Delsarte–Yudin and Cohn–Woo three-point bounds for 9 particles on the sphere S⁶ with the Riesz repulsion 1/r⁴

N = 9 classical particles lie on the unit sphere in ℝ⁷, and r is the chord between two. The energy E sums 1/r⁴ over all 36 pairs, and E₀ is its minimum.

Bounds are rounded outwards (lower ones down, upper ones up). The percentages that pairs and triples leave or close come from the printed bounds.

With t = x·y = 1 − r²/2, a pair has f(t) = 1/(2 − 2t)². The zonal polynomials of S⁶ are P₁ = t, P₂ = (7t² − 1)/6, P₃ = (3t³ − t)/2, P₄ = (33t⁴ − 18t² + 1)/16, … By the addition theorem, each structure factor S_k = 1 + (2/9) Σ_pairs P_k(t) is a sum of squares. For h = Σ c_k P_k,
E = 40.5 c₀ − 4.5 h(1) + Σ_pairs (f − h) + 4.5 Σ_(k≥1) c_k S_k,
so E₀ ≥ 40.5 c₀ − 4.5 h(1) if h ≤ f and c₁, c₂, … ≥ 0.

Where should h touch f? The uniform moments are ⟨t^j⟩ = 0, 1/7, 0, … If S₁ to S_m vanished, a particle's 8 partners would have Σ t^j = 9⟨t^j⟩ − 1 = −1, 2/7, −1, … up to j = m. Rule m, the Gauss or Radau quadrature for these sums, puts w partners at each root t of a polynomial. As f's derivatives are nonnegative, its Hermite interpolant there is an h ≤ f. Each has c_k ≥ 0, and proves E₀ ≥ 4.5 Σ w f. The last column is the rule's own 1 + Σ w P_(m+1)(t), which no real configuration can make negative. All entries are calculated from the unrounded t and w.
m | polynomial | t (w) | f(t) | lower bound | S_(m+1)
1 | 8t + 1 | −1/8 (8) | 0.1975 | 7.111 | −0.19
2 | (t + 1)(49t + 5) | −1 (0.2), −0.102 (7.8) | 0.06250, 0.2058 | 7.278 | 1.2
At m = 3, 7t² + 42t + 5 has a root outside (−1, 1). Rule 2 has S₄ = 1.6, S₅ = 0.57, S₆ = 1.0, S₇ = 0.95, S₈ = 1.3, and nothing negative up to k = 14, so by duality those degrees add nothing.

For an explicit h of degree 2, round the nodes to −1, −0.1, −0.1 (doubled where h is tangent). Calculated unrounded and shown to 4 decimals, f's divided differences are
order 0: 0.0625, 0.2066, 0.2066
order 1: 0.1601, 0.3757
order 2: 0.2395
h = 0.0625 + 0.1601(t + 1) + 0.2395(t + 1)(t + 0.1)
= 0.2466 + 0.4236t + 0.2395t²
= 0.2808 + 0.4236 P₁ + 0.2053 P₂.
Here f − h = (t + 1)(t + 0.1)² f⁽³⁾(ξ)/6 ≥ 0, h(1) = 0.91 and E₀ ≥ 7.27.

Could real particles follow rule 2? Call its shells A, B. The polynomials ℓ_a = Σ ℓ_ak P_k that are 1 on shell a and 0 on the others are −0.1136 − 1.1136 P₁, 1.1136 + 1.1136 P₁. Sums of their products would be uniform averages, so a pair in shell c, at t, would carry 9 Σ ℓ_ak ℓ_bk P_k(t)/n_k − ℓ_a(1)δ_bc − ℓ_b(1)δ_ac triangles with the other sides a and b, where n_k = 1, 7 counts harmonics. The table uses the unrounded t and ℓ.
ab on c | Gram determinant | count
AA on A | −4 | 0.976
AB on A | −1.214 | −1.772
BB on A | −0.042 | 9.567
AA on B | −1.214 | −0.046
AB on B | −0.042 | 0.251
BB on B | 0.967 | 6.544
The count is negative for AB on A and AA on B. The count is positive, although a negative determinant forbids the triangle, for AA on A, BB on A and AB on B.

For three distinct particles x, y, z let u = x·y, v = x·z, p = y·z − uv and q = (1 − u²)(1 − v²). The zonal polynomials of the azimuths about x become Q₀ = 1, Q₁ = p, Q₂ = (6p² − q)/5, Q₃ = (8p³ − 3pq)/5, Q₄ = (80p⁴ − 48p²q + 3q²)/35, Q₅ = (24p⁵ − 20p³q + 3pq²)/7, … Averaged over triples, M_k[i, j] = 7⟨u^i v^j Q_k⟩ + ⟨u^(i+j) (1 − u²)^k⟩ is positive semidefinite, by the same addition theorem, and the Gram determinant requires q ≥ p². A semidefinite program adds this up to total degree D, and interval arithmetic verifies its bound.
D | moments | nearest shells t (w) with w > 0.06, uncertified | lower bound | seconds
4 | 10 | −1 (0.2), −0.23 (1.3), −0.08 (6.5) | 7.3210 | 0.05
6 | 22 | −0.83 (0.3), −0.12 (6), 0.0004 (1.7) | 7.3524 | 0.2
8 | 40 | −0.88 (0.1), −0.26 (2.1), −0.05 (5.6), 0.11 (0.1) | 7.3939 | 0.1
10 | 66 | −1 (0.1), −0.21 (3.6), −0.05 (3.2), 0.04 (1) | 7.3996 | 0.5
12 | 101 | −1 (0.1), −0.2 (3.9), −0.02 (3.8), 0.1 (0.2) | 7.3999 | 2.3
14 | 146 | −1 (0.1), −0.2 (3.9), −0.03 (2.6), 0.03 (1.3) | 7.4010 | 9.1

The best of 1000 numerical descents has, numerically, 2 kinds of site (7 + 2). Its pairs lie at t = −1 (×1), −1/6 (×21), 0 (×14), where f = 0.06250, 0.1837, 0.2500. Its verified energy gives 7.4010 ≤ E₀ ≤ 7.4197. Pairs alone leave 1.9% of the upper bound. Triples close 30.3% of that at D = 4, 52.5% at D = 6, 81.8% at D = 8, 85.8% at D = 10, 86.0% at D = 12 and 86.8% at D = 14, leaving 0.25%.

At D = 6 the gain over pairs (uncertified) falls to 20% without M₁ and 33% without M₂. It stays above 95% without any one of q ≥ p², M₀ and M₃. At D = 14, S₁ to S₄ are 0.00011, 0.035, 1.2, 1.5 in the relaxed optimum and 0, 0.077, 1.1, 1.6 in the trial. On the trial, the certificate's slack comes from M₂ (89%), penalized triangles (10%) and smaller terms (1%). No pair's slack can exceed the gap, so interval bounds on it show that a ground state has every r ≥ 0.69.